Josephson array at offset charge 1/2 on the pyrochlore lattice: moment bootstrap

On the infinite pyrochlore lattice (corner-sharing tetrahedra), each site has a phase θ and an integer charge n = −i∂/∂θ. A site has 6 neighbours. With ν = n − 1/2 and θ_ij = θ_i − θ_j,
H = ½ Σ ν_i² − 0.05 Σ_⟨ij⟩ cos θ_ij.
Bound the ground-state energy per site, e.

Bounds and proved ranges are rounded outwards (lower ends down, upper ends up). Gaps come from the rounded bounds.

A first lower bound is an uncertainty relation. Let C + iS = 0.05 Σ_j exp i(θ − θ_j) around a site, so that C² + S² ≤ 0.09. For A = ν − i(0.8)S, A†A ≥ 0 reads ν² ≥ 0.8C − 0.64S². A site's energy is at least ½ν² − ½C ≥ 0.32C² − 0.1C − 0.0288, so e ≥ −0.037. Using instead ν² ≥ 1/4 and C ≤ 0.3 gives −0.025.

Trial states give the upper bounds 0.0816 from a mean-field product with ⟨n⟩ = 0.50 and |⟨exp iθ⟩| = 0.58; 0.0801 from a product of clusters of 4 sites.

The bootstrap works with the moments of a large periodic lattice's ground state, which stays a ground state when averaged over the space group, complex conjugation, the global phase and (θ, ν) → (−θ, −ν). Let 1 be a neighbour of site 0, with a prime for another such neighbour, and average over the choices. Products are Weyl-ordered. Then
e = ½⟨ν²⟩ − 0.15⟨cos(θ₀ − θ₁)⟩.
Minimizing this under constraints that the ground state obeys gives a lower bound. For any operators O, the matrix ⟨O†O′⟩ is positive (positivity), and ⟨[H, O]⟩ = 0 (stationarity). As no O can lower the energy, the matrix G(O, O′) = ½⟨O†[H, O′] + O′†[H, O]⟩ is positive too (stability). For example,
⟨[H, ν₀ exp i(θ₀ − θ₁)]⟩ = −0.025 − (1/8)⟨cos(θ₁ − θ₁′)⟩ − ⟨ν₀ν₁ cos(θ₀ − θ₁)⟩ + ⟨ν₀² cos(θ₀ − θ₁)⟩ + 0.025⟨cos(2θ₀ − 2θ₁)⟩ + (1/8)⟨cos(2θ₀ − θ₁ − θ₁′)⟩ = 0
G(ν, ν) = 0.15⟨cos(θ₀ − θ₁)⟩
G(exp(iθ), exp(iθ)) = 1/2
G(ν exp(iθ), ν exp(iθ)) = 1/8 + (3/2)⟨ν²⟩ + 0.15⟨cos(θ₀ − θ₁)⟩
G(exp(iθ), ν exp(iθ)) = 1/4 + ⟨ν²⟩

The first rung is positivity for the operators 1, ν₀, and ν_j and exp ±iθ_0j for the 6 neighbours j of site 0. Later rungs add stationarity and stability, which grow with the moments in use, and these groups of operators (not counting any that the first rung has):
phases (25 operators): exp iθ within two steps
far (66 operators): ν and exp iθ_ij on bonds with an end within one step
two-step (66 operators): exp iθ_ik for two-step paths ijk that contain site 0
doubles (12 operators): exp 2iθ_ij on bonds at site 0
kicks (38 operators): exp iθ_i times 1, ν_i, ν_j or exp iθ_ij on the same bonds
currents (24 operators): ν_i exp ±iθ_ij there
integers: ⟨O†N(N − 1)O′⟩ is positive for phase factors O, as N = n₀ or n₀ + n_j is a whole number
Each dual certificate is checked in interval arithmetic. Its residual is controlled by a priori bounds from ⟨ν²⟩ ≤ 0.56, which holds because e is at most the energy of n = 0.

Each row keeps the earlier constraints. Where there was a choice, the first column shows the gap that each candidate would leave, and the best was taken. Gaps to 0.0801 are relative to the best trial state's gain over the state n = 0, which is 1/8 − 0.0801 = 0.0449.
gap if added | added | moments | largest matrix | e ≥ | gap | seconds (other candidates excluded)
– | first rung | 11 | 20 | −0.0172 | 217% | 0.01
phases 217%, far 213%, two-step 206%, doubles 210%, kicks 192%, currents 192%, integers 94%, stationarity 217%, stability 217% | integers | 65 | 20 | 0.0380 | 94% | 0.02
phases 94%, far 88%, two-step 84%, doubles 78%, kicks 36%, currents 42%, stationarity 94%, stability 94% | kicks | 77 | 38 | 0.0641 | 36% | 0.04
phases 29%, far 36%, two-step 36%, doubles 36%, currents 28%, stationarity 34%, stability 36% | currents | 80 | 44 | 0.0675 | 28% | 0.05
phases 20%, far 24%, two-step 20%, doubles 28%, stationarity 28%, stability 28% | two-step | 403 | 110 | 0.0712 | 20% | 0.6
phases 20%, far 20%, doubles 20%, stationarity 20%, stability 20% | far | 497 | 164 | 0.0712 | 20% | 1
phases 20%, doubles 20%, stationarity 19%, stability 20% | stationarity | 497 | 164 | 0.0714 | 19% | 1
phases 19%, doubles 19%, stability 19% | stability | 750 | 164 | 0.0715 | 19% | 3
phases 19%, doubles 19% | phases | 794 | 164 | 0.0715 | 19% | 4
– | doubles | 902 | 176 | 0.0715 | 19% | 4
The last rung has 70 stationarity equations. Its gap is 188% without integers, 23% without currents, 20% without two-step, 20% without stationarity and still 19% without any one of far, stability, kicks, doubles or phases.

Some optimal moments of the first and last rungs follow. They are uncertified, and quantities at an optimum use their unrounded values. Extremizing a moment on the last rung, with the energy held below the best trial state's, proves a range for it. A dash marks a first-rung moment that isn't in e.
moment | first rung | last rung | proved range
⟨ν²⟩ | 0.038 | 0.261 | 0.252 to 0.287
⟨cos(θ₀ − θ₁)⟩ | 0.24 | 0.39 | 0.30 to 0.43
⟨ν₀ν₁⟩ | – | −0.03 | −0.07 to 0.07
⟨cos(2θ₀ − 2θ₁)⟩ | – | 0.001 | −0.036 to 0.055
At the last optimum, G(exp(iθ), ν exp(iθ))² ≤ G(exp(iθ), exp(iθ)) G(ν exp(iθ), ν exp(iθ)) reads 0.511² ≤ 0.500 × 0.575. In all, 0.0715 ≤ e ≤ 0.0801.

With integers, kicks, currents, two-step and far added, at other Josephson couplings:
factor | e ≥ | trial state's e | ⟨ν²⟩
1/4 | 0.1126 | 0.1150 | 0.2499 to 0.2589
1/2 | 0.0996 | 0.1042 | 0.249 to 0.273
2 | 0.005 | 0.023 | 0.25 to 0.40
4 | −0.153 | −0.121 | 0.27 to 0.58